Slowest relaxation of a stirred mixture of 4 species

N particles react by
2A ⇌ A + B, k = 2 forward, 4 back
A + B ⇌ B + D, k = 3 forward, 3 back
A + C ⇌ A + D, k = 1 forward, 1 back
A + C ⇌ 2C, k = 3 forward, 3 back
A + D ⇌ B + C, k = 2 forward, 4 back
2C ⇌ C + D, k = 2 forward, 2 back
at rates k·nn′/N, or k·n(n − 1)/N for like reactants. Bound the master equation's least nonzero decay rate Δ, over all compositions, as N → ∞.

All bounds are rounded outwards (lower ones down, upper ones up). The percentage width comes from the printed bounds.

Write dp/dt = −Hp/N. Detailed balance holds at A:B:C:D = 2:1:2:2, so H is similar to a sum of positive terms hᵢⱼ, one for each pair of particles. Two particles: H = [[4,−4,0], [−4,7,−3], [0,−3,3]] on AA,AB,BD; H = [[4,−1,0,−6,0], [−1,3,−4,0,0], [0,−2,4,0,0], [−3,0,0,10,−2], [0,0,0,−4,2]] on AC,AD,BC,CC,CD; and H = 0 on any other pair. So a pair term has norm at most 12.81.

Upper bounds. The fractions obey a′ = −2a² + ab − 3ac − 2ad + 4bc + 3bd + 3c², b′ = 2a² − 4ab + 2ad − 4bc, c′ = 2ac + 3ad − 4bc − 5c² + 2cd, d′ = 3ab + ac − 3ad + 4bc − 3bd + 2c² − 2cd. Near an equilibrium, linear observables are eigenfunctions up to an error of order 1/√N, so each nonzero eigenvalue x of the linearized dynamics is at least Δ. Among the species present, its matrix is minus the Jacobian. For absent species it is instead minus the rate matrix of one such particle in that background, which counts as lost when a reaction leaves two of them. For example, by composition A:B:C:D,
0:1:0:0 has [[7,0,0,−3], [0,0,0,0], [0,0,4,0], [−3,0,0,3]], x(x − 4)(x² − 10x + 12) = 0, so Δ ≤ 5 − √13 ≤ 1.395.
0:0:0:1 has [[3,0,0,0], [0,3,0,0], [0,0,2,0], [0,0,0,0]], x(x − 2)(x − 3)² = 0, so Δ ≤ 2.
2:1:2:2 has [[17,−16,−10,1], [−8,16,4,−4], [−10,8,16,−10], [1,−8,−10,13]]/7, x(49x³ − 434x² + 1044x − 720) = 0, so Δ ≤ 1.237.

Lower bounds. H² sums products of pair terms that coincide (≥ 0), share one particle (T) or are disjoint (R ≥ 0). If T + tR ≥ κH for n particles and some fixed t, averaging over the n-subsets of N particles gives T + tR(n − 3)/(N − 3) ≥ κH(N − 2)/(n − 2). For large N the left side is at most H², so Δ ≥ κ/(n − 2).

Lower bounds on Δ as n grows. Knabe's version uses only the n-particle gap ε and the pair term's norm, and the other columns are κ/(n − 2):
n | largest matrix | gap ε of H ≥ | Knabe (ε − 12.81)/(n − 2) | t = 0 | t = 1 | t = 100 | seconds
3 | 18 | 0.7948 | none | fails (≈ −4.7) | fails (≈ −4.7) | fails (≈ −4.7) | 0.02
4 | 33 | 1.687 | none | fails (≈ −2.9) | fails (≈ −2.4) | fails (≈ −0.46) | 0.03
5 | 54 | 2.696 | none | fails (≈ −2.0) | fails (≈ −1.5) | 0.884 | 0.03
7 | 118 | 4.971 | none | fails (≈ −1.2) | fails (≈ −0.58) | 1.160 | 0.06
10 | 284 | 8.643 | none | fails (≈ −0.61) | 0.0141 | 1.202 | 0.4

So 1.202 ≤ Δ ≤ 1.237, a width of 2.8% of the upper bound. A worst state (uncertified) at n = 10, t = 100 has mean composition 27:18:28:27%, against 29:14:29:29% (100% in all before rounding) for the best equilibrium above.